The order of the levels of the Cornell potential for bottom–charm mesons

In the continuum in three dimensions, H = −0.4∇² + V(r), in GeV and GeV⁻¹, for a reduced mass of 1.25, with V(r) = −0.25/r + 0.2r. A level's label starts with its number of radial nodes plus one. In what order do the lowest levels come, and how short a proof does each step have?

Bounds are rounded outwards (lower ones down, upper ones up), and each staircase's heights away from the curve that it bounds, sometimes with an extra margin. Gaps between levels come from the printed numbers.

At a fixed energy ε, w = √r times the radial function obeys w″ = Qw in the variable ln r, with Q = (ℓ + ½)² + 2.5r²(V − ε). By Sturm's theorem its zeros count the sector's levels below ε, and raising Q can only remove zeros. So a staircase above Q can prove that one level is below ε, and a staircase below Q that the next is above. The table lists consecutive levels from a validated integration, with the running number of states, not counting spin. It then gives the uncertified kinetic energy, the gap to the next level, between the middles of their intervals and relative to the lower one's kinetic energy, a separating ε, and the fewest steps found for the two staircases, with at most 60 each and round radii.

level | E between | states | ⟨T⟩ | gap | ε | steps
1s | 0.4074 and 0.4075 | 1 | 0.269 | 124% | 0.6 | 6 + 3
1p | 0.7417 and 0.7418 | 4 | 0.320 | 53% | 0.79 | 14 + 9
2s | 0.9097 and 0.9098 | 5 | 0.387 | 21% | 0.95 | 35 + 9
1d | 0.9920 and 0.9921 | 10 | 0.384 | 40% | 1.04 | 13 + 8
2p | 1.1474 and 1.1475 | 13 | 0.439 | 14% | 1.19 | 28 + 20
1f | 1.2086 and 1.2087 | 20 | 0.446 | 19% | 1.23 | 24 + 27
3s | 1.2949 and 1.2950 | 21 | 0.497 | 11% | – | none found
2d | 1.3520 and 1.3521 | 26 | 0.496 | 11% | 1.38 | 37 + 13
1g | 1.4051 and 1.4052 | 35 | 0.505 | – | – | –

Three of these pairs of staircases are written out below. On a step of height ±k², let a be k times its length in ln r. Then y = w′/w becomes k(y + k tanh a)/(k + y tanh a) for +k², and k(y − k tan a)/(k + y tan a) for −k². A finite first step starts w at y = k, and the last step adds a zero if it's entered with y < −k. A wall is an infinitely high step, which starts w at zero or ends the count. Each row gives the radius where a step ends, its height (proved in interval arithmetic), a, the new y and the zeros so far. The proof itself uses unrounded a and y.

For 1p < 0.79, Q = 0.025(90 − 25r − 79r² + 20r³), and a staircase above Q must give at least one zero:
r | height | a | y | zeros
0.68 | 2.26 | – | 1.503 | 0
1 | 1.07 | 0.3989 | 1.222 | 0
1.25 | 0.16 | 0.08926 | 0.9888 | 0
1.5 | −0.64 | 0.1459 | 0.7374 | 0
1.75 | −1.44 | 0.1850 | 0.4600 | 0
2 | −2.21 | 0.1985 | 0.1515 | 0
2.3 | −2.89 | 0.2376 | −0.2547 | 0
3.2 | −3.55 | 0.6222 | −1.779 | 0
3.6 | −2.26 | 0.1771 | −2.597 | 0
4 | 0.16 | 0.04214 | −3.552 | 0
4.5 | 5.01 | 0.2636 | −5.034 | 0
5.2 | 15.91 | 0.5767 | −8.617 | 0
6.7 | 59.79 | 1.960 | 16.69 | 1
∞ | wall | – | – | 1

For 2s > 0.79, Q = 0.025(10 − 25r − 79r² + 20r³), and a staircase below Q must give at most one zero:
r | height | a | y | zeros
0.135 | 0.13 | – | 0.3606 | 0
0.31 | −0.12 | 0.2880 | 0.1972 | 0
0.48 | −0.45 | 0.2933 | −0.004984 | 0
0.7 | −0.99 | 0.3754 | −0.3979 | 0
0.95 | −1.7 | 0.3982 | −1.086 | 0
1.3 | −2.81 | 0.5258 | −3.298 | 0
4.1 | −6.01 | 2.816 | −1.698 | 1
5.2 | −1.06 | 0.2447 | −3.325 | 1
∞ | 13.89 | – | k ≈ 3.727 | 1

For 2s < 0.95, Q = 0.125(2 − 5r − 19r² + 4r³), and a staircase above Q must give at least two zeros:
r | height | a | y | zeros
0.105 | 0.26 | – | 0.5099 | 0
0.19 | 0.16 | 0.2372 | 0.4650 | 0
0.28 | 0.05 | 0.08671 | 0.4105 | 0
0.37 | −0.1 | 0.08814 | 0.3432 | 0
0.44 | −0.28 | 0.09169 | 0.2780 | 0
0.5 | −0.44 | 0.08480 | 0.2140 | 0
0.56 | −0.59 | 0.08705 | 0.1434 | 0
0.62 | −0.75 | 0.08815 | 0.06595 | 0
0.68 | −0.93 | 0.08908 | −0.02007 | 0
0.74 | −1.11 | 0.08909 | −0.1144 | 0
0.81 | −1.31 | 0.1034 | −0.2356 | 0
0.89 | −1.54 | 0.1169 | −0.3900 | 0
0.98 | −1.83 | 0.1303 | −0.5896 | 0
1.05 | −2.17 | 0.1016 | −0.7713 | 0
1.15 | −2.44 | 0.1421 | −1.070 | 0
1.25 | −2.84 | 0.1405 | −1.438 | 0
1.35 | −3.26 | 0.1390 | −1.902 | 0
1.5 | −3.69 | 0.2024 | −2.882 | 0
2.2 | −4.34 | 0.7979 | 11.99 | 1
2.5 | −7.29 | 0.3452 | 4.244 | 1
2.75 | −8.34 | 0.2752 | 2.423 | 1
3 | −9.03 | 0.2615 | 1.331 | 1
3.6 | −9.45 | 0.5605 | −0.4702 | 1
3.8 | −8.98 | 0.1620 | −0.9853 | 1
4.1 | −7.77 | 0.2118 | −1.715 | 1
4.3 | −6.59 | 0.1223 | −2.212 | 1
4.5 | −5.09 | 0.1026 | −2.719 | 1
4.7 | −3.23 | 0.07815 | −3.244 | 1
4.9 | −1.01 | 0.04188 | −3.800 | 1
5.2 | 3.09 | 0.1045 | −4.667 | 1
5.5 | 8.16 | 0.1602 | −5.690 | 1
5.9 | 16.58 | 0.2859 | −7.456 | 1
6.6 | 36.42 | 0.6766 | −14.34 | 1
8.5 | 130.41 | 2.889 | 12.06 | 2
∞ | wall | – | – | 2

For 1d > 0.95, Q = 0.125(50 − 5r − 19r² + 4r³), and a staircase below Q must give no zeros:
r | height | a | y | zeros
1.3 | 2.52 | – | 1.587 | 0
1.7 | 0.78 | 0.2369 | 1.264 | 0
2.05 | −0.71 | 0.1577 | 0.9125 | 0
2.35 | −1.85 | 0.1858 | 0.5833 | 0
2.7 | −2.91 | 0.2368 | 0.1585 | 0
4.3 | −3.71 | 0.8964 | −2.041 | 0
5 | −0.6 | 0.1168 | −3.085 | 0
5.9 | 6.24 | 0.4135 | −4.080 | 0
∞ | 22.57 | – | k ≈ 4.751 | 0

For 1d < 1.04, Q = 6.25 − 0.625r − 2.6r² + 0.5r³, and a staircase above Q must give at least one zero:
r | height | a | y | zeros
1.25 | 6.26 | – | 2.502 | 0
1.7 | 2.39 | 0.4754 | 1.857 | 0
2.05 | 0.14 | 0.07005 | 1.398 | 0
2.35 | −1.64 | 0.1749 | 0.9820 | 0
2.65 | −3.08 | 0.2109 | 0.5415 | 0
3 | −4.35 | 0.2587 | −0.009803 | 0
4.1 | −5.52 | 0.7339 | −2.137 | 0
4.5 | −3.64 | 0.1776 | −3.103 | 0
4.9 | −0.41 | 0.05453 | −4.267 | 0
5.4 | 5.8 | 0.2340 | −6.265 | 0
6.1 | 19.19 | 0.5340 | −13.68 | 0
7.8 | 80.47 | 2.205 | 10.08 | 1
∞ | wall | – | – | 1

For 2p > 1.04, Q = 2.25 − 0.625r − 2.6r² + 0.5r³, and a staircase below Q must give at most one zero:
r | height | a | y | zeros
0.7 | 0.7 | – | 0.8367 | 0
1.05 | −0.7 | 0.3392 | 0.4002 | 0
1.4 | −2.4 | 0.4457 | −0.3026 | 0
1.7 | −3.9 | 0.3834 | −1.172 | 0
2.15 | −6.2 | 0.5847 | −4.096 | 0
5 | −10.4 | 2.722 | −1.695 | 1
6.1 | −3.4 | 0.3667 | −3.714 | 1
∞ | 15.1 | – | k ≈ 3.886 | 1